Moments of a positive wave function for a sextic potential in three dimensions

(a) A particle in three dimensions has H = −∇² + V with V = r⁶ − 4r⁴ − 10r² (ħ²/2m = 1). E₀ is its lowest energy with angular momentum ℓ = 2. Enclose E₀ by the method of Handy and Bessis, with no trial state.
(b) As in (a), with V = 4r⁶ − 8r⁴ − 10r².

Bounds are rounded outwards (lower ones down, upper ones up). Gaps and percentages come from the rounded numbers as printed.

(a) Writing ψ = r²Yf(r), with Y a spherical harmonic, makes f a radial function in 7 dimensions, with ∇²f = f″ + 6f′/r and weight r⁶.

The lowest eigenfunction f is positive, so μₙ = (r²ⁿ e^(r² − r⁴/4), f) are moments of a positive measure; set μ₀ = 1. Moving H onto the test function gives Eμₙ = (H(r²ⁿ e^(r² − r⁴/4)), f), which fixes each next moment.

Eμ₀ = −14μ₀ − 5μ₁ gives μ₁ = (−E − 14)/5. Now μ₁ ≥ 0, that is E ≤ −14.

Eμ₁ = −14μ₀ − 22μ₁ − μ₂ gives μ₂ = (E² + 36E + 238)/5. By Cauchy–Schwarz, μ₀μ₂ − μ₁² ≥ 0, that is 2E² + 76E + 497 ≥ 0. Its real zeros are near −29.6066 and −8.39. It is negative on [−29.6, −14], so E₀ < −29.6.

Eμ₂ = −36μ₁ − 30μ₂ + 3μ₃ gives μ₃ = (E³ + 66E² + 1282E + 6636)/15. By Cauchy–Schwarz, μ₁μ₃ − μ₂² ≥ 0, that is −2E⁴ − 148E³ − 3761E² − 37996E − 131418 ≥ 0. Its real zeros are near −29.88846, −25.4, −10.4 and −8.31. It is negative for E ≤ −29.889, so E₀ > −29.889.

So −29.889 ≤ E₀ ≤ −29.600, a gap of 2.5% of the height above the bottom of the well (11.4). Numerically (uncertified) E₀ ≈ −29.8174. On the same scale the lower bound misses it by 0.63%, and the upper bounds −14.000 and −29.600 by 139% and 1.9%.

(b) The lowest eigenfunction f is positive, so μₙ = (r²ⁿ e^(r² − r⁴/2), f) are moments of a positive measure; set μ₀ = 1. Moving H onto the test function gives Eμₙ = (H(r²ⁿ e^(r² − r⁴/2)), f), which fixes each next moment.

Eμ₀ = 4μ₁ − 14μ₀ gives μ₁ = (E + 14)/4. Now μ₁ ≥ 0, that is E ≥ −14.

Eμ₁ = −14μ₀ − 22μ₁ + 12μ₂ gives μ₂ = (E² + 36E + 364)/48. By Cauchy–Schwarz, μ₀μ₂ − μ₁² ≥ 0, that is −E² − 24E − 112 ≥ 0. Its real zeros are near −17.7 and −6.3431. It is negative for E ≥ −6.34, so E₀ < −6.34.

Eμ₂ = −36μ₁ − 30μ₂ + 20μ₃ gives μ₃ = (E³ + 66E² + 1876E + 16968)/960. By Cauchy–Schwarz, μ₁μ₃ − μ₂² ≥ 0, that is −E⁴ − 60E³ − 860E² − 672E + 25088 ≥ 0. Its real zeros are near −38.6, −17.2, −8.587 and 4.40. It is negative on [−14, −8.6], so E₀ > −8.6.

So −8.60 ≤ E₀ ≤ −6.34, a gap of 17% of the height above the bottom of the well (13.5). Numerically (uncertified) E₀ ≈ −7.085. On the same scale the lower bounds −14.00 and −8.60 miss it by 51% and 11%, and the upper by 5.5%.